Ground state of 3 logarithmic charges on the interval (−1, 3) beside 3 fixed charges

3 classical unit charges move on the interval (−1, 3), with the pair energy −ln|x − x′|. Each also has the energy U(x) = −(3/2) ln|x + 1| − (1/2) ln|x| − (1/2) ln|x − 3|, from a charge 3/2 fixed at −1, a charge 1/2 fixed at 0 and a charge 1/2 fixed at 3. Find the lowest energy E₀, and how many charges lie on each side of 0.

Bounds, including the cost of any other n, are rounded outwards (lower ones down, upper ones up). Gaps come from the printed bounds.

With the order fixed, and the number n of charges left of 0, every term is convex, so the energy lies above its tangent plane and a stationary point is that sector's minimum. Following Stieltjes, let y = Π(x − x_i). The force on x_i from the other mobile charges is y″/(2y′), and must equal U′ = −(3/2)/(x + 1) − (1/2)/x − (1/2)/(x − 3). So (x³ − 2x² − 3x)y″ + (5x² − 10x − 3)y′ vanishes at all 3 zeros of y, and is a multiple of y. The leading power fixes the factor as 21x + λ, with λ still free.

Moving 21xy to the left leaves a tridiagonal eigenvalue problem for λ:
1 ↦ −21x
x ↦ −16x² − 10x − 3
x² ↦ −9x³ − 24x² − 12x
x³ ↦ −42x³ − 27x²
The leading minors of λ minus this matrix, by the three-term recursion, are
λ
λ² + 10λ − 63
λ³ + 34λ² − 15λ − 1512
λ⁴ + 76λ³ + 1170λ² − 4572λ − 48195

The last has 4 real roots. Each gives a y with a different n, as isolating its zeros in interval arithmetic shows, so every sector is covered. Σx and E use the unrounded zeros.
λ | Σx | zeros | n | E, at least
−52.29 | −1.143 | −0.712, −0.355, −0.076 | 3 | 5.5559
−25.028 | 1.886 | −0.582, −0.143, 2.61 | 2 | −1.7121
−5.445 | 4.062 | −0.361, 1.69, 2.732 | 1 | −5.0148
6.763 | 5.418 | 0.729, 1.914, 2.775 | 0 | −5.536592
Each sector attains its E, so −5.536592 ≤ E₀ ≤ −5.536591, with n = 0. Any other n costs at least 0.52 more. For n = 0, y ≈ x³ − 5.418x² + 8.730x − 3.872.

Cluster bounds, for comparison. Averaging over all subsets of m charges, E is 6/(m(m − 1)) times the mean energy of a subset in the weaker field tU, with t = (m − 1)/2. The same equation gives a subset's minimum. The last column is the gap per pair, relative to the unit coupling.
m | t | best positions | minimum | factor | lower bound | gap
2 | 1/2 | 0.9, 2.705 | −2.15694 | 3 | −6.471 | 31%